The Hartree–Fock weight in nitrous oxide, from energy moments

Nitrous oxide, NNO, is linear, in the order N–N′–O along z. It has N–N′ = 1.13 Å and N′–O = 1.18 Å. Ĥ is the Coulomb Hamiltonian of 16 electrons (6 more are frozen) in 11 orbitals: 4σ² 5σ² 6σ² 1π⁴ 7σ² 2π⁴ of Hartree–Fock (RHF) in cc-pVDZ, and the lowest 3 of the 4 virtual combinations closest to the STO-3G space. Its rounded integrals define a finite-basis problem, not the continuum one. Energies are in mEh, with totals counted from E(RHF) = −183.696 Eh. The Fock levels are 4σ −1618 (44% on N′), 5σ −1424 (47% on N′), 6σ −829 (73% on O), 1π −761 (53% on N′), 7σ −693 (84% on N), 2π −485 (57% on O), 3π 208 and 8σ 501 (44% on N′). Percentages are uncertified weights of orbitals on atoms and, below, of vectors in excitations i → a of the RHF determinant (only the largest are listed).

ψ is the lowest of 2377 ¹A₁ states (in C₂v), with energy E₀. Bound w = |⟨Φ|ψ⟩|², for the RHF determinant Φ, from its Lanczos coefficients a_k (diagonal) and b_k, which encode its energy moments, and a sharp floor under the second level. Bounds are rounded outwards. Widths are taken from the printed bounds; other table entries, intermediate steps and diagnostics use unrounded values.

As exceptions, (V/D)², the share of the variance and the share of the slack come from the printed numbers.

The second ¹A₁ level (90% 2π → 3π), rounded down, is β = 142. A verified Cholesky factorization of Ĥ − β plus a rank-one term proves that only ψ lies below it (this step needs the whole matrix, and is not timed below). So w is Φ's whole weight below 142. These are the heaviest excitations in ψ, each with the norm V and mean energy D of its part of ĤΦ, and the first-order weight (V/D)² (all uncertified):
excitation | coupling V | energy D | (V/D)² | weight in ψ
2π² → 3π² | 284 | 1297 | 0.048 | 0.044
1π² → 3π² | 239 | 1574 | 0.023 | 0.016
7σ 2π → 3π 8σ | 155 | 1503 | 0.011 | 0.0064
6σ 1π → 3π 8σ | 144 | 1836 | 0.0062 | 0.0050
1π 2π → 3π² | 104 | 1529 | 0.0046 | 0.0048

Their V² make up 64% of the variance, b₁² = 550.89². With a₁ = 0, Cantelli's inequality gives w ≥ 142²/(142² + 550.89²) ≈ 0.062. Next, a₂ = 2100.91, so the Ritz values are 1050.455 ∓ √(1050.455² + 550.89²) = −135.69 and 2236.60. As E₀ is below the first, averaging (Ĥ − 2236.60)² in Φ gives w ≤ (550.89² + 2236.60²)/2372.29² ≈ 0.943 (Gauss). For the other side, the pivots of the Lanczos matrix minus β start from d₁ = −142, with d₂ = 2100.91 − 142 + 550.89²/142 = 4096.1. Closing the chain with a* = β + b₂²/d₂ = 142 + 1117.26²/4096.1 = 446.7 makes β an eigenvalue, with the levels −346.9, 142 and 2752.5 (Gauss–Radau) and the lowest eigenvector (1, −0.6297, 0.8864). No spectrum with these moments has less weight below β (Chebyshev–Markov–Stieltjes), so w ≥ 1/(1 + 0.6297² + 0.8864²) ≈ 0.458.

Repeating this for 10 steps (49 ms to find a_k and b_k), the lowest levels also enclose E₀ (Lehmann, Ritz). The last column uses the uncertified w = 0.8940:
k | a_k | b_k | d_k | a* | E₀ ≥ | E₀ ≤ | w ≥ | w ≤ | width/(1 − w)
1 | 0 | 551 | −142 | −1995 | −2137.2 | 0 | 0.062 | 1 | 8.8
2 | 2101 | 1117 | 4096 | 447 | −346.9 | −135.6 | 0.458 | 0.943 | 4.6
3 | 3524 | 1787 | 3077 | 1179 | −210.4 | −158.0 | 0.724 | 0.918 | 1.8
4 | 4565 | 2337 | 3386 | 1755 | −181.5 | −163.9 | 0.827 | 0.907 | 0.75
5 | 5223 | 2597 | 3469 | 2086 | −173.0 | −166.1 | 0.865 | 0.902 | 0.35
6 | 5241 | 2532 | 3155 | 2175 | −170.1 | −167.1 | 0.881 | 0.899 | 0.17
7 | 5321 | 2788 | 3146 | 2613 | −169.0 | −167.6 | 0.8873 | 0.8967 | 0.089
8 | 5476 | 2329 | 2863 | 2036 | −168.52 | −167.92 | 0.8906 | 0.8953 | 0.044
9 | 4695 | 2118 | 2658 | 1830 | −168.30 | −168.04 | 0.8924 | 0.8946 | 0.021
10 | 4546 | 2197 | 2716 | 1919 | −168.20 | −168.09 | 0.8932 | 0.8943 | 0.010

At k = 3, 88% of the slack is in the lower bound, whose spectrum puts 0.22 at 142. The true second level has no weight, and the heaviest excited levels have 0.0080 at 329 (59% 2π → 3π), 0.0046 at 408 (76% 2π² → 3π²) and 0.011 at 1153 (22% 1π 7σ → 3π 8σ), uncertified. Lowering β to −13 or −106 would leave w ≥ 0.442 or 0.082. Knowing E₀ = −168.12 would give Eckart's w ≥ 142/310.12 ≈ 0.457, and Gordon's w ≤ 1/(1 + (168.12/550.89)²) ≈ 0.915, and then [0.821, 0.902] at k = 2, [0.873, 0.898] at k = 3 and [0.8866, 0.8957] at k = 4.

Varying N′–O, with new orbitals each time:
N′–O | b₁ | a₂ | b₂ | β | w ≥ (Cantelli) | w at k = 2 | w later | heaviest excitation
1.00 Å | 558 | 2363 | 1206 | 206 | 0.120 | [0.556, 0.953] | [0.9106, 0.9153] at k = 7 | 4.7% 2π² → 3π²
1.18 Å | 551 | 2101 | 1117 | 142 | 0.062 | [0.458, 0.943] | [0.8906, 0.8953] at k = 8 | 4.4% 2π² → 3π²
1.30 Å | 532 | 1887 | 1003 | 109 | 0.040 | [0.420, 0.936] | [0.8741, 0.8782] at k = 9 | 3.3% 2π² → 3π²
1.40 Å | 508 | 1739 | 909 | 91 | 0.031 | [0.408, 0.932] | [0.8606, 0.8637] at k = 10 | 2.7% 1π² → 3π²

So w falls at each step from 1.00 Å to 1.40 Å.